Certified correlations of the spin-½ compass–Heisenberg comb

Each cell n ∈ ℤ has spins aₙ and bₙ of length ½ (ħ = 1), and

H = Σₙ [aₙ·aₙ₊₁ − 2 (aˣₙaˣₙ₊₁ + aᶻₙbᶻₙ) + 1.5 aₙ·bₙ].

Bound the mean of O = aˣₙbˣₙ, averaged over n, in every ground state, and then other correlations.

Bounds, including those on probabilities, are rounded outwards (lower ones down, upper ones up). Widths and probabilities come from the printed bounds.

The spectrum of O runs from −0.25 to 0.25. A matrix-product state of bond dimension χ = 48 has energy at most U = −0.7268 per cell. A ground state of H is a trial state for H + tΣₙO, so if that operator's energy is at least L(t), then t⟨O⟩ ≥ L(t) − U.

For t = −0.5, that operator is the sum of the translates of

K = a₁·a₂ − 2 aˣ₁aˣ₂ + 1.5 a₁·b₁ − 2 aᶻ₁bᶻ₁ − 0.5 aˣ₁bˣ₁.

The sectors of K begin at −0.67305 for even parity under Π(−1)^(s − m) and −0.67305 for odd. The lowest is a root of 64λ⁴ − 52λ² − 14λ + 1. So ⟨O⟩ ≤ (−0.674 + 0.7268)/(−0.5) ≤ −0.105.

Averaged over translations, any state's density matrix on the consecutive sites a₁, b₁, a₂, b₂, a₃, b₃, a₄, b₄ (written a₁…b₄) has equal marginals on its first and last six spins. Minimizing the energy over all such matrices, at round values of t picked with hindsight from the optimization below, gives:

t | L(t) | ⟨O⟩
−0.5 | −0.650 | ≤ −0.153
−0.2 | −0.6951 | ≤ −0.158
−0.1 | −0.7144 | ≤ −0.124
0.5 | −0.849 | ≥ −0.245
1 | −0.969 | ≥ −0.243
2 | −1.214 | ≥ −0.244

With t optimized for each side, and shown rounded, the interval closes as follows. Each row rests on separate certificates, which are not printed. At infinite t, H drops out, which leaves a bound on O alone, such as an end of its spectrum. Widths are fractions of the operator's spectral range.

best cluster tried of each length, by L(0) | L(0) | best t (lower, upper) | ⟨O⟩ | width | time
a₁b₁a₂ | −0.773 | ∞, −0.70 | −0.25 to −0.118 | 26% | 0.04 s
a₁…b₂ | −0.773 | ∞, −0.70 | −0.25 to −0.118 | 26% | 0.06 s
a₁…a₃ | −0.745 | 2.3, −0.44 | −0.247 to −0.144 | 21% | 0.07 s
a₁…b₃ | −0.745 | 2.3, −0.44 | −0.247 to −0.144 | 21% | 0.1 s
a₁…a₄ | −0.7351 | 0.88, −0.30 | −0.242 to −0.164 | 16% | 0.3 s
a₁…b₄ | −0.7351 | 0.88, −0.30 | −0.242 to −0.164 | 16% | 3 s

Without any U, a₁…b₄ allows −0.25 to 0.25; with U = −0.62499 (χ = 1), −0.25 to 0.001; with U = −0.704 (χ = 2), −0.25 to −0.108; with U = −0.7251 (χ = 4), −0.244 to −0.159.

The same method bounds other means. The last two columns, from the density matrix that gives L(0) and from the trial state, are uncertified.

operator | spectral range | proved on a₁…b₄ | width | at L(0) | trial state
aₙ·aₙ₊₁ | 1 | −0.122 to 0.107 | 23% | −0.004 | −0.008
aˣₙaˣₙ₊₁ | 0.5 | 0.031 to 0.156 | 25% | 0.092 | 0.081
aₙ·bₙ | 1 | −0.672 to −0.515 | 16% | −0.602 | −0.620
aᶻₙbᶻₙ | 0.5 | −0.214 to −0.133 | 16% | −0.178 | −0.187
aˣₙbˣₙ | 0.5 | −0.242 to −0.164 | 16% | −0.212 | −0.216
aʸₙbʸₙ | 0.5 | −0.242 to −0.164 | 16% | −0.212 | −0.216
bˣₙaˣₙ₊₁ | 0.5 | −0.159 to −0.041 | 24% | −0.099 | −0.089
bᶻₙaᶻₙ₊₁ | 0.5 | 0.007 to 0.061 | 11% | 0.033 | 0.032
bʸₙaʸₙ₊₁ | 0.5 | 0.041 to 0.159 | 24% | 0.099 | 0.089

These averages over n have consequences. The spins aₙ and bₙ are entangled for at least some n, as −0.515 < −0.25, the limit for separable states, and form a singlet with mean probability 76.5 to 92.2%. The term −2 aᶻₙbᶻₙ has a positive mean energy, at least 0.266. The sign of ⟨aₙ·aₙ₊₁⟩ stays open.